Four spinless fermions in a triple well, in one dimension

Four spinless fermions (ħ = m = 1) move in the continuum on the whole line, in the potential v(x) = −5/cosh²(x + 2) − 5/cosh²(x) − 5.5/cosh²(x − 2). They have the Rydberg-dressed repulsion w(r) = 2/[1 + r⁶]. E is the lowest level, and E′ the second level.

Bounds, including those on v and orbital energies, are rounded outwards (lower ones down, upper ones up). Gaps come from the printed numbers.

Cutting the line at ±16 with Neumann conditions can only lower E, and v ≥ −0.001 outside. With one, two, three or four particles out there, their repulsion dropped and the rest bounded as below, the energy is at least −13.089 − 0.001 = −13.090, −9.382 − 2 × 0.001 = −9.384, −4.973 − 3 × 0.001 = −4.976 or −4 × 0.001 = −0.004. So a lower bound for |x| < 16 holds on the whole line, up to −13.090.

Inside the cuts, orbitals 1 to 6 have energies of at least −4.973, −4.545, −4.067, −2.860, −1.942, −1.030. Dropping w gives E ≥ −4.973 − 4.545 − 4.067 − 2.860 = −16.445.

A preliminary trial state gives E ≤ −14.63. Bazley's inequality w ≥ P[P(w + c)⁻¹P]⁻¹P − c holds for any projection P and shift c > 0. If P keeps the orbital products with energy under the cutoff −14.63 + 6c, all others stay at or above −14.63, and a finite matrix gives the bound. Projected singly, the pairs in the orbitals (1,2,3,4), even or odd under exchange, would trade means for harmonic means:
pair | number | ⟨w⟩ | 1/⟨1/(w + 0.15)⟩ − 0.15
(1,2) odd | 1 | 0.690 − 0.496 ≈ 0.194 | 0.052
(1,3) odd | 1 | 0.519 − 0.298 ≈ 0.221 | 0.062
(1,4) odd | 1 | 0.726 − 0.249 ≈ 0.477 | 0.129
(2,3) odd | 1 | 0.611 − 0.400 ≈ 0.211 | 0.046
(2,4) odd | 1 | 0.642 − 0.210 ≈ 0.432 | 0.089
(3,4) odd | 1 | 0.597 − 0.163 ≈ 0.434 | 0.075
First order is about −16.445 + 0.194 + 0.221 + 0.477 + 0.211 + 0.432 + 0.434 ≈ −14.476. The cutoff −13.73 keeps six states and gives −15.568. The best trial state's main configurations in the first eight orbitals have these uncertified weights.
orbitals | energy | in that matrix's lowest state | in the best trial state
(1,2,3,4) | −4.973 − 4.545 − 4.067 − 2.860 = −16.445 | 0.9899 | 0.9278
(1,2,4,5) | −4.973 − 4.545 − 2.860 − 1.942 = −14.320 | 0.0059 | 0.0294
(1,2,3,6) | −4.973 − 4.545 − 4.067 − 1.030 = −14.615 | 0.0037 | 0.0278
(1,3,4,6) | −4.973 − 4.067 − 2.860 − 1.030 = −12.930 | left out | 0.0020
(1,3,4,5) | −4.973 − 4.067 − 2.860 − 1.942 = −13.842 | 0.0002 | 0.0016
(1,4,5,6) | −4.973 − 2.860 − 1.942 − 1.030 = −10.805 | left out | 0.0016
(1,2,5,6) | −4.973 − 4.545 − 1.942 − 1.030 = −12.490 | left out | 0.0011
all others | – | 0.0003 | 0.0087

Rayleigh–Ritz with walls at ±16 gives upper bounds, and gaps are relative to w's effect, 1.78.
c | cutoff | Neumann states | lower | upper | gap | time
0.15 | −13.73 | 6 | −15.57 | −14.60 | 54% | 40 ms
0.3 | −12.83 | 19 | −15.28 | −14.61 | 38% | 70 ms
0.7 | −10.43 | 116 | −14.89 | −14.65 | 13% | 0.12 s
1 | −8.63 | 357 | −14.78 | −14.67 | 6.2% | 0.22 s
So −14.78 ≤ E ≤ −14.67. The trial state has ⟨Σw⟩ ≈ 1.59 and largest natural occupations 0.999, 0.998, 0.993, 0.991, with 1.24, 1.39 and 1.37 particles nearest to x = −2, 0 and 2.

The same method encloses the other states.
state | bound without w (inside the cuts) | main orbitals and weight | lower | upper | minus E
second level | −15.527 | (1,2,3,5), 87% | −13.973 | −13.873 | [0.697, 0.907]
third level | −14.615 | (1,2,3,6), 61% | −13.289 | −13.215 | [1.381, 1.565]

Other repulsions give:
w | E | E′ − E
0.2/[1 + r⁶] | [−16.2520, −16.2486] | [0.9085, 0.9153]
0.5/[1 + r⁶] | [−15.981, −15.963] | [0.883, 0.918]
1/[1 + r⁶] | [−15.557, −15.508] | [0.829, 0.923]
3/[1 + r⁶] | [−14.08, −13.92] | [0.41, 0.86]